Density-matrix bounds for H₂NOH and GeH₂ at infinite separation

A is hydroxylamine (H₂NOH). The model geometry is Cs, with these bond lengths in Å: N–O 1.41; N–H1, N–H2 1.02; O–H3 0.96. Angles: H1–N–O 105°, H3–O–N 104°. Dihedral: H1–N–O–H3 124°. H_A is its Coulomb Hamiltonian in the natural orbitals of a ¹A′ CASSCF(6,6)/cc-pVDZ solution (Cs labels), with 6 inner orbitals (5 a′, 1 a″) kept full. It is counted from the determinant with occupations |222000⟩, at −130.9967 hartree.
1 (a′): mixed; N 2p 28%, O 2p 27%, H1/H2 1s 19%
2 (a′): mixed; O 2p 37%, N 2p 24%, H3 1s 18%
3 (a″): σ(N–H); N 2p 59%, H1/H2 1s 39%
4 (a′): σ*(N–H); H1/H2 1s 53%, N 2s 20%, non-valence 10%
5 (a″): σ*(N–H); H1/H2 1s 59%, N 2p 36%
6 (a′): σ*(O–H3); H3 1s 60%, O 2p 22%

B is singlet germylene (GeH₂). The model geometry, chosen for the singlet, is C2v, with these bond lengths in Å: each Ge–H 1.60. Angle: H1–Ge–H2 91°. H_B is its Coulomb Hamiltonian in the natural orbitals of a ¹A₁ CASSCF(2,2)/def2-TZVP solution (C2v labels), with 16 inner orbitals (8 a₁, 1 a₂, 3 b₁, 4 b₂) kept full. It is counted from the determinant with occupations |20⟩, at −2076.4753 hartree.
7 (a₁): on Ge; Ge 4s 59%, Ge 4p 38%
8 (b₁): Ge 4pπ

E is the lowest energy, in millihartree (mEh), of H = H_A + H_B with 8 electrons, in any spin and shared in any way between these fixed orbitals. This finite model is defined by its integrals in double precision, and its lower bounds say nothing about the continuum. Does a lower bound for the whole equal the sum of those for the parts?

Energy bounds are rounded outwards (lower ones down, upper ones up). The gaps and percentages that follow come from the printed numbers.

⟨H⟩ is linear in the one- and two-electron density matrices (the moments), so its minimum under conditions that every state obeys is a lower bound, here certified in interval arithmetic. The minimizing moments are called the optimum. With annihilators a, occupations n = a†a and their total N, ⟨Y†Y⟩ ≥ 0 for any linear combination Y of monomials aa (D), a†a† (Q) or a†a (G). For aaa (T1) or a†aa (T2), the three-electron terms cancel in ⟨Y†Y + YY†⟩ ≥ 0. T2′ is ⟨Y†Y + CC†⟩ ≥ 0, where C is of type a†aa and Y adds single annihilators to it.

With 6 electrons, A's lowest singlet has the leading weights |222000⟩ 0.969, |220020⟩ 0.0054, |121110⟩ 0.0047, |112002⟩ 0.0047. With 2 electrons, B's lowest singlet has the leading weights |20⟩ 0.964, |02⟩ 0.036. H conserves N_A, the number of electrons on A, so each part can be bounded alone at each charge, by DQG from below and full CI from above.
N_A | charges | spins of the trial states | E_A in | E_B in | sum in
4 | H₂NOH²⁺ + GeH₂²⁻ | 1, 0 | [1581.5, 1586.5] | [685.9, 686.0] | [2267.4, 2272.5]
5 | H₂NOH⁺ + GeH₂⁻ | 1/2, 1/2 | [560.0, 564.5] | [129.9, 130.0] | [689.9, 694.5]
6 | H₂NOH + GeH₂ | 0, 0 | [−67.745, −66.378] | [−18.863, −18.862] | [−86.608, −85.240]
7 | H₂NOH⁻ + GeH₂⁺ | 1/2, 1/2 | [650.9, 659.9] | [402.6, 402.7] | [1053.5, 1062.6]
8 | H₂NOH²⁻ + GeH₂²⁺ | 0, 0 | [1692.3, 1698.7] | [1231.8, 1231.9] | [2924.1, 2930.6]
So −86.608 ≤ E ≤ −85.240, and this model's lowest split is H₂NOH + GeH₂. T1 and T2′ on each part raise the lower bound to −85.273. The trial energy of H₂NOH⁺ + GeH₂⁻ is 779.74 mEh higher. This transfer energy is not the real species', since the orbitals were optimized for H₂NOH + GeH₂, and favour those charges. The correlation energy, −E, is thus 85.24 mEh.

Now bound all 8 orbitals together, with spin-averaged moments and only ⟨X(N − 8)⟩ = 0 for X = 1 or a†a. The integer cuts are ⟨(N_A − j)(N_A − j − 1)⟩ ≥ 0 for whole j, which hold since no integer lies between j and j + 1. Gaps are to the numerically exact trial energy, −85.240. The last four columns are rounded, uncertified moments of each optimum.
conditions | E ≥ | gap over correlation energy | seconds | ⟨N_A⟩ | its variance | ⟨H_A⟩ | ⟨H_B⟩
DQ | −608 | 613% | 0.1 | 6.000 | −2.000 | −426.0 | −181.6
DQ, and variance ≥ 0 | −183.4 | 115% | 0.1 | 6.000 | 0.000 | −164.9 | −18.5
DQG | −86.620 | 1.6% | 0.4 | 6.000 | 0.000 | −67.8 | −18.9
DQG+T1 | −85.437 | 0.23% | 0.7 | 6.000 | 0.000 | −66.6 | −18.9
DQG, plus T1 and T2′ on each part | −85.277 | 0.043% | 1.6 | 6.000 | 0.000 | −66.4 | −18.9
DQG+T1+T2′ | −85.273 | 0.039% | 3.4 | 6.000 | 0.000 | −66.4 | −18.9
DQG and integer cuts | −86.619 | 1.6% | 0.4 | 6.000 | 0.000 | −67.8 | −18.9
DQG+T1+T2′ and integer cuts | −85.273 | 0.039% | 3.1 | 6.000 | 0.000 | −66.4 | −18.9

DQ allows a negative variance, which G forbids with Y = N_A − 6.000. Variance ≥ 0 alone brings 81% of G's gain. DQG on the whole is 0.012 mEh (0.014% of the correlation energy) below DQG on the parts. Its occupations are 1.98, 1.98, 1.98, 0.02, 0.02, 0.02, 1.93, 0.07, against 1.98, 1.98, 1.98, 0.02, 0.02, 0.02, 1.93, 0.07 in Ψ, the product of the two trial states, each averaged over its spin.

The DQ optimum violates G across the two parts, for example on orbitals 5 [A: σ*(N–H)] and 8 [B: Ge 4pπ]. For Y = a†₈↑a₅↓, Y†Y = n₅↓(1−n₈↑) = n₅↓ − n₅↓n₈↑ has the mean 0.010 in Ψ, but −0.062 in that optimum. Adding this inequality gains next to nothing.